A ground-state bootstrap for a spin-½ chain with XYY, XX and Z terms

Each site n ∈ ℤ has a spin ½, with Pauli matrices Xₙ, Yₙ, Zₙ, and

H = Σₙ [XₙYₙ₊₁Yₙ₊₂ + 0.5 XₙXₙ₊₁ − 2 Zₙ].

Without a trial state, bound ⟨XₙYₙ₊₁Yₙ₊₂⟩ and the energy per site, e, in every translation-invariant ground state.

Bounds are rounded outwards (lower ones down, upper ones up). Widths and percentages come from the printed bounds.

A ground state is stationary and no local operator A can lower its energy, so ⟨[H, A]⟩ = 0 and ⟨A†[H, A]⟩ ≥ 0. Here

[H, Xₙ] = 2i(−2Yₙ − Xₙ₋₂Yₙ₋₁Zₙ − Xₙ₋₁ZₙYₙ₊₁),
[H, Yₙ] = 2i(2Xₙ + 0.5Xₙ₋₁Zₙ + 0.5ZₙXₙ₊₁ + ZₙYₙ₊₁Yₙ₊₂),
[H, Zₙ] = 2i(−0.5Xₙ₋₁Yₙ − 0.5YₙXₙ₊₁ + Xₙ₋₂Yₙ₋₁Xₙ + Xₙ₋₁XₙYₙ₊₁ − YₙYₙ₊₁Yₙ₊₂).

A semidefinite program over locally translation-invariant density matrices on four spins gives only ⟨XₙYₙ₊₁Yₙ₊₂⟩ ≥ −0.708. Each line adds one equation, or the real part of one inequality, rescaled and with its strings translated to the origin. It was picked for its gain and brevity, from up to 12 violated ones tried at that step. Its value at the previous optimum and the program's new bound follow.
- A = X₁ + iY₁: ⟨4Z₁ − X₁X₂ − 3X₁Y₂Y₃⟩ ≥ 4 (was 2.12), and now ⟨XₙYₙ₊₁Yₙ₊₂⟩ ≥ −0.531.
- A = Y₁X₂X₃: ⟨Z₁X₃ + 4X₁X₂X₃ − 4Y₁X₂Y₃ − 4Y₁Y₂X₃ − 2Z₁Z₂Z₃ − 2X₁Z₃X₄ − 2Y₁Z₃Y₄ + X₁Z₂X₃X₄⟩ = 0 (was 2.42), and now ⟨XₙYₙ₊₁Yₙ₊₂⟩ ≥ −0.492.
- A = Z₁Y₂: ⟨2X₁X₂ + 4Z₁X₂ − 2Y₁Y₃ − X₁Y₂Y₃ + Z₁Z₂X₃ + 2X₁Y₂X₃Y₄ + 2Z₁Z₂Y₃Y₄⟩ = 0 (was 0.86), and now ⟨XₙYₙ₊₁Yₙ₊₂⟩ ≥ −0.467.
- A = Y₁: ⟨4X₁ + X₁Z₂ + Z₁X₂ + 2Z₁Y₂Y₃⟩ = 0 (was −0.55), and now ⟨XₙYₙ₊₁Yₙ₊₂⟩ ≥ −0.445.

Starting afresh from ⟨XₙYₙ₊₁Yₙ₊₂⟩ ≤ 0.708:
- A = X₁Z₂ + iY₁Z₂: ⟨4Z₁ − 2X₁X₂ − 5X₁Y₂Y₃ + Z₁X₂X₃ + 2Z₁X₂Y₃Y₄⟩ ≥ 4 (was −3.54), and now ⟨XₙYₙ₊₁Yₙ₊₂⟩ ≤ 0.029.
- A = Y₁X₂X₃: ⟨Z₁X₃ + 4X₁X₂X₃ − 4Y₁X₂Y₃ − 4Y₁Y₂X₃ − 2Z₁Z₂Z₃ − 2X₁Z₃X₄ − 2Y₁Z₃Y₄ + X₁Z₂X₃X₄⟩ = 0 (was −2.34), and now ⟨XₙYₙ₊₁Yₙ₊₂⟩ ≤ −0.033.
- A = 2X₂ + iY₂ + iZ₁Y₂: ⟨4Z₁ − 2X₁X₂ + 4Z₁Z₂ − 4X₁X₂X₃ − 13X₁Y₂Y₃ + 4Y₁X₂Y₃ − Z₁X₂X₃ − 2Z₁X₂Y₃Y₄⟩ ≥ 8 (was 6.91), and now ⟨XₙYₙ₊₁Yₙ₊₂⟩ ≤ −0.063.
- A = X₁Y₂: ⟨Z₁ + 4X₁X₂ − 2X₁Z₂ − 4Y₁Y₂ + X₁Z₂X₃ − 2X₁Y₂Z₃Y₄ + 2X₁Z₂Y₃Y₄⟩ = 0 (was −1.46), and now ⟨XₙYₙ₊₁Yₙ₊₂⟩ ≤ −0.073.

Starting afresh from e ≤ 2.121:
- A = 2X₁X₂ + 2iY₁X₂ − Y₁Y₂: ⟨52Z₁ − 5X₁X₂ − 24Z₁Z₂ + 2X₁X₂Z₃ − 14X₁Y₂Y₃ − 4Y₁X₂Y₃⟩ ≥ 24 (was −75.43), and now e ≤ 0.009.
- A = 2X₂ + 2iY₂ + Z₁X₂: ⟨10Z₁ − 5X₁X₂ − 2Y₁Y₂ + 8Z₁Z₂ − 13X₁Y₂Y₃⟩ ≥ 16 (was −8.08), and now e ≤ −1.534.
- A = X₁ + iY₁: ⟨4Z₁ − X₁X₂ − 3X₁Y₂Y₃⟩ ≥ 4 (was 3.57), and now e ≤ −1.734.

The state may be averaged over complex conjugation and over the Pauli strings that commute with H, which settles many equations. With the remaining ones that fit the window (for single strings A within it), and the inequalities of all A on k adjacent spins, the bounds are as follows. Widths are those of e, relative to the estimate |e| ≈ 2.11309 from the trial state below.

spins | k | equations | ⟨XₙYₙ₊₁Yₙ₊₂⟩ | e | width / |e| | time
3 | 1 | 2 | −0.951 to 0.018 | −2.262 to −1.575 | 33% | 0.06 s
4 | 2 | 8 | −0.272 to −0.109 | −2.118 to −1.971 | 7.0% | 0.1 s
5 | 3 | 32 | −0.166 to −0.153 | −2.113984 to −2.091 | 1.1% | 1 s
6 | 3 | 129 | −0.1618 to −0.1568 | −2.113984 to −2.094 | 0.95% | 31 s

A matrix-product state of bond dimension 16 has ⟨XₙYₙ₊₁Yₙ₊₂⟩ = −0.1583 and proves e ≤ −2.11309. On five spins:

conditions | ⟨XₙYₙ₊₁Yₙ₊₂⟩
equations only | −0.449 to 0.448
equations, k = 1 | −0.227 to −0.106
equations, k = 2 | −0.188 to −0.130
equations, k = 3 | −0.166 to −0.153
e ≤ −2.11309 only | −0.179 to −0.145
equations, k = 3, e ≤ −2.11309 | −0.1620 to −0.1574

The interval from commutators, of width 0.013, is 2.6 times narrower than the one from the trial energy, of width 0.034. On five spins positivity alone gives e ≥ −2.114001, and commutators raise that to −2.113984, closing about 2% of its gap to −2.11309. Without a trial state, the best bounds are −0.1618 ≤ ⟨XₙYₙ₊₁Yₙ₊₂⟩ ≤ −0.1568 and −2.113984 ≤ e ≤ −2.094. They come from the first table's row for six spins. The programs' certificates are not printed.